Sums of squares for a spin-½ chain with XX and Z terms

Each site n ∈ ℤ has a spin ½, with Pauli matrices Xₙ, Yₙ, Zₙ, and

H = Σₙ [XₙXₙ₊₁ − Zₙ].

Bound the ground-state energy per site, e, by writing H as a constant plus squares.

Bounds are rounded outwards (lower ones down, upper ones up), but values after ≈ are rounded to the nearest. Gaps come from the printed numbers.

Term by term, e ≥ −2. Anticommuting terms do better: (X₁X₂ − Z₁)² = 2, so e ≥ −√2 ≥ −1.415.

A square A†A has a nonnegative mean, and a Pauli string's lies in [−1, 1]. Write ≃ for equality once summed over translates.
A = 2 − 2Z₂ − iX₁Y₂ + X₂X₃ has A†A = 10 − 8Z₂ + 4X₁X₂ + 4X₂X₃ + 2X₁Z₂X₃ ≃ 10 − 8Z₁ + 8X₁X₂ + 2X₁Z₂X₃.
B = 2 + iX₁Y₂ + 3X₂X₃ + 2iX₂Y₃ has B†B = 18 − 12Z₃ + 12X₂X₃ − 6X₁Z₂X₃ ≃ 18 − 12Z₁ + 12X₁X₂ − 6X₁Z₂X₃.
The summand of H is then ≃ (1/12) A†A + (1/36) B†B − 4/3, so e ≥ −4/3 ≈ −1.3333.

A better choice:
C = 12 − 6Z₃ − 2iX₁Y₂ + 12X₂X₃ − iX₂Y₃ + 8iY₂X₃ − 2iY₁X₃ has C†C = 397 − 192Z₂ − 120Z₃ − 32Y₁Y₂ + 300X₂X₃ + 96Y₂Y₃ − 16Z₂Z₃ − 32X₁X₃ − 24Y₁Y₃ + 48X₁Z₂X₃ ≃ 397 − 312Z₁ + 300X₁X₂ + 64Y₁Y₂ − 16Z₁Z₂ − 32X₁X₃ − 24Y₁Y₃ + 48X₁Z₂X₃.
D = 12 − 8Z₃ − 3Z₄ + iX₁Y₂ − 2iX₂Y₃ − 2iY₂X₃ + 7X₃X₄ + iY₁X₃ has D†D = 276 − 192Z₃ − 72Z₄ − 4Y₁Y₂ + 32X₂X₃ − 32Y₂Y₃ + 8Z₂Z₃ + 168X₃X₄ + 48Z₃Z₄ − 4X₁X₃ + 16Y₁Y₃ + 28X₂Z₃X₄ ≃ 276 − 264Z₁ + 200X₁X₂ − 36Y₁Y₂ + 56Z₁Z₂ − 4X₁X₃ + 16Y₁Y₃ + 28X₁Z₂X₃.
E = 12 − 8Z₄ + 3iX₁Y₂ + 5iX₂Y₃ − 5iY₂X₃ + 7X₃X₄ + 4X₄X₅ + iY₁X₃ has E†E = 333 − 192Z₄ − 10Y₁Y₂ − 50Z₂Z₃ + 168X₃X₄ + 96X₄X₅ − 30X₁X₃ + 56X₃X₅ − 70X₂Z₃X₄ ≃ 333 − 192Z₁ + 264X₁X₂ − 10Y₁Y₂ − 50Z₁Z₂ + 26X₁X₃ − 70X₁Z₂X₃.
The summand of H is then ≃ 0.00107 C†C + 0.00153 D†D + 0.00137 E†E − 1.30328 + 0.0008 Z₁ + 0.01132 X₁X₂ + 0.0003 Y₁Y₂ − 0.00006 Z₁Z₂ + 0.00474 X₁X₃ + 0.0012 Y₁Y₃ + 0.0017 X₁Z₂X₃, so e ≥ −1.3234, after subtracting the sizes of the leftover strings.

Matrix-product states of bond dimension χ give e ≤ −1.2725 (χ = 2), −1.2731 (χ = 4) and −1.2732 (χ = 8 to 32). From its unrounded means, the best has ⟨C†C⟩ = 6.1, ⟨D†D⟩ = 6.44 and ⟨E†E⟩ = 12.8. With their weights these contribute 0.0065 + 0.0099 + 0.0175 = 0.0339 to its excess of about 0.0502 over −1.3234, and the leftover strings the rest. The best product state found has −1.2500, which puts the correlation energy at about 0.0232. Gaps to −1.2732 below are fractions of that.

A semidefinite program finds the best squares built from all strings, of limited length, in a window of sites, with leftover terms of H bounded by their size:

most factors | most sites spanned | window | strings | e ≥ | gap | time
1 | 1 | 4 | 13 | −1.332 | 253% | 0.01 s
1 | 1 | 12 | 37 | −1.311 | 163% | 0.02 s
2 | 2 | 4 | 40 | −1.307 | 146% | 0.02 s
2 | 2 | 10 | 112 | −1.285 | 51% | 0.1 s
2 | 3 | 6 | 100 | −1.288 | 64% | 0.08 s
3 | 3 | 4 | 112 | −1.307 | 146% | 0.05 s
3 | 3 | 6 | 208 | −1.288 | 64% | 0.4 s
2 | 3 | 10 | 184 | −1.2800 | 29% | 0.4 s
3 | 3 | 8 | 304 | −1.2815 | 36% | 3 s
3 | 4 | 6 | 397 | −1.288 | 64% | 2 s

So −1.2800 ≤ e ≤ −1.2732. The lower bound comes from the row (2, 3, 10), by a separate certificate that is not printed. The row (2, 3, 10) falls from −1.2800 to −1.2820 when the squares may not use XₙXₙ₊₁ anywhere, −1.2819 without XₙXₙ₊₂, −1.2812 without YₙYₙ₊₁, −1.2812 without Zₙ, −1.2812 without XₙYₙ₊₁, −1.2812 without YₙXₙ₊₁, −1.2806 without ZₙZₙ₊₁ and −1.2803 without the identity. Other strings, which it uses no more than these, were not tested.

uncertified mean | best row's optimum | trial state
XₙXₙ₊₁ | −0.645 | −0.637
Zₙ | 0.635 | 0.636
YₙYₙ₊₁ | 0.221 | 0.212
ZₙZₙ₊₁ | 0.546 | 0.540
XₙXₙ₊₂ | 0.561 | 0.541
YₙYₙ₊₂ | −0.045 | −0.036
XₙZₙ₊₁Xₙ₊₂ | 0.230 | 0.212